A wire network of eight cells at flux 1/8 per square

1 2 · ·
3 4 5 6
7 8 8 ·

Equal digits mark the unit squares of one cell, and thin wires follow the cells' outlines. With f = 1/8 flux quanta per square, bound the lowest eigenvalue λ of (−i d/ds − a)², where a is the vector potential along a wire and junctions are Kirchhoff. In a superconductor, λ sets the Little–Parks shift of Tc.

Bounds are rounded outwards (lower ones down, upper ones up). Percentages come from the printed bounds.

From the picture's lower left corner, the junctions are at A(1, 3), B(0, 2), C(1, 2), D(2, 2), E(3, 2), F(0, 1), G(1, 1), H(2, 1), I(3, 1), J(1, 0). A ring of length P whose flux is δ from an integer costs at least (2πδ/P)². Share out each wire's kinetic energy among rings:

cells enclosed | wires | P | flux | level | share | share×level ≥
1 | AB AC BC | 4 | 1/8 | π²/256 | 3/10 | 0.0115
6 | EI EI′ | 4 | 1/8 | π²/256 | 2/5 | 0.0154
1, 2 | AB AD BC CD | 6 | 1/4 | π²/144 | 1/5 | 0.0137
5, 6 | DE DH EI′ HI | 6 | 1/4 | π²/144 | 1/10 | 0.0068
1, 3, 7 | AB AC BF CG FJ GJ | 8 | 3/8 | 9π²/1024 | 3/10 | 0.0260
4, 5, 8 | CD CG DE EI GJ IJ | 8 | 1/2 | π²/64 | 3/10 | 0.0462
4, 7, 8 | CD CG DH FG FJ HI IJ | 10 | 1/2 | π²/100 | 1/5 | 0.0197
5, 7, 8 | DE DH EI FG FJ GH IJ | 10 | 1/2 | π²/100 | 1/10 | 0.0098
1, 2, 3, 4 | AB AD BF DH FG GH | 8 | 1/2 | π²/64 | 1/5 | 0.0308
2, 3, 4, 7 | AC AD BC BF DH FJ GH GJ | 10 | 1/2 | π²/100 | 1/5 | 0.0197
2, 4, 5, 6 | AC AD CG DE EI′ GH HI | 10 | 1/2 | π²/100 | 1/5 | 0.0197
3, 4, 5, 6 | BC BF CD DE EI′ FG GH HI | 10 | 1/2 | π²/100 | 3/10 | 0.0296

No wire's shares may exceed 1 in all, and each wire collects share×level from every ring through it. The phase θ is for later.

wire | cells beside it | ℓ | θ = 2πf∫x dy | share used | cost per probability
AB | 1 | 2 | 0 | 1 | 0.0115 + 0.0137 + 0.0260 + 0.0308 = 0.0820
AC | 1, 2 | 1 | −π/4 | 1 | 0.0115 + 0.0260 + 0.0197 + 0.0197 = 0.0769
AD | 2 | 2 | −π/2 | 4/5 | 0.0137 + 0.0308 + 0.0197 + 0.0197 = 0.0839
BC | 1, 3 | 1 | 0 | 1 | 0.0115 + 0.0137 + 0.0197 + 0.0296 = 0.0745
BF | 3 | 1 | 0 | 1 | 0.0260 + 0.0308 + 0.0197 + 0.0296 = 0.1061
CD | 2, 4 | 1 | 0 | 1 | 0.0137 + 0.0462 + 0.0197 + 0.0296 = 0.1092
CG | 3, 4 | 1 | −π/4 | 1 | 0.0260 + 0.0462 + 0.0197 + 0.0197 = 0.1116
DE | 5 | 1 | 0 | 1 | 0.0068 + 0.0462 + 0.0098 + 0.0197 + 0.0296 = 0.1121
DH | 4, 5 | 1 | −π/2 | 4/5 | 0.0068 + 0.0197 + 0.0098 + 0.0308 + 0.0197 = 0.0868
EI | 5, 6 | 1 | −3π/4 | 4/5 | 0.0154 + 0.0462 + 0.0098 = 0.0714
EI′ | 6 | 3 | −π | 1 | 0.0154 + 0.0068 + 0.0197 + 0.0296 = 0.0715
FG | 3, 7 | 1 | 0 | 4/5 | 0.0197 + 0.0098 + 0.0308 + 0.0296 = 0.0899
FJ | 7 | 2 | 0 | 4/5 | 0.0260 + 0.0197 + 0.0098 + 0.0197 = 0.0752
GH | 4, 8 | 1 | 0 | 1 | 0.0098 + 0.0308 + 0.0197 + 0.0197 + 0.0296 = 0.1096
GJ | 7, 8 | 1 | −π/4 | 4/5 | 0.0260 + 0.0462 + 0.0197 = 0.0919
HI | 5, 8 | 1 | 0 | 4/5 | 0.0068 + 0.0197 + 0.0197 + 0.0296 = 0.0758
IJ | 8 | 3 | −3π/4 | 3/5 | 0.0462 + 0.0197 + 0.0098 = 0.0757

The cheapest wire bounds the whole, so λ ≥ 0.0714, set by EI. From above, London's trial state has constant modulus. If its phase winds (0, 0, 0, 0, 0, 0, 0, 0) times around the cells, its loop currents 2πj obey Kirchhoff's equations, with lengths as resistances and winding − flux as the source:

4j₁ − j₂ − j₃ = −1/8
−j₁ + 4j₂ − j₄ = −1/8
−j₁ + 4j₃ − j₄ − j₇ = −1/8
−j₂ − j₃ + 4j₄ − j₅ − j₈ = −1/8
−j₄ + 4j₅ − j₆ − j₈ = −1/8
−j₅ + 4j₆ = −1/8
−j₃ + 4j₇ − j₈ = −1/8
−j₄ − j₅ − j₇ + 6j₈ = −1/4

Thus j ≈ (−0.0772, −0.0818, −0.1018, −0.1252, −0.0997, −0.0562, −0.0798, −0.0925), and Σj×(right side) ≈ 0.1008. Times 4π², over the total length 24, this gives λ ≤ 0.1659. The windings (0, 0, 0, 0, 0, 0, 0, 1) give the next-lowest value, 0.1981.

Solving on each wire gives an exact count. The levels below k² number Σ⌊kℓ/π⌋ plus the negative pivots of the Hermitian matrix with diagonal Σ cot kℓ and off-diagonals −Σexp(iθ)/sin kℓ.

Here every kℓ is below π, so only the pivots count.

k | pivots, A to J | count
0.386 | 4.52, 5.49, 6.29, 6.06, 4.20, 4.06, 5.66, 4.12, 0.122, 0.020 | 0
0.3861 | 4.51, 5.49, 6.29, 6.06, 4.19, 4.05, 5.65, 4.12, 0.119, −0.0031 | 1

The count gives 0.148996 ≤ λ ≤ 0.149074. The rings reach 48% of that upper bound, and London's exceeds it by 11%.

The three methods at this and other fields:

flux f | rings' bound, best shares | λ | London's bound | windings
1/20 | 0.0159 | 0.0262 to 0.0263 | 0.0266 | (0, 0, 0, 0, 0, 0, 0, 0)
1/10 | 0.0597 | 0.101 to 0.102 | 0.107 | (0, 0, 0, 0, 0, 0, 0, 0)
1/8 | 0.0738 | 0.148996 to 0.149074 | 0.166 | (0, 0, 0, 0, 0, 0, 0, 0)
1/5 | 0.107 | 0.225 to 0.226 | 0.275 | (0, 0, 0, 0, 0, 0, 0, 1)
3/10 | 0.133 | 0.294 to 0.295 | 0.430 | (0, 0, 1, 0, 0, 0, 0, 1)
2/5 | 0.0870 | 0.320 to 0.321 | 0.525 | (1, 0, 0, 1, 0, 0, 0, 1)
1/2 | 0.154 | 0.334 to 0.335 | 0.496 | (0, 1, 1, 0, 1, 0, 0, 1)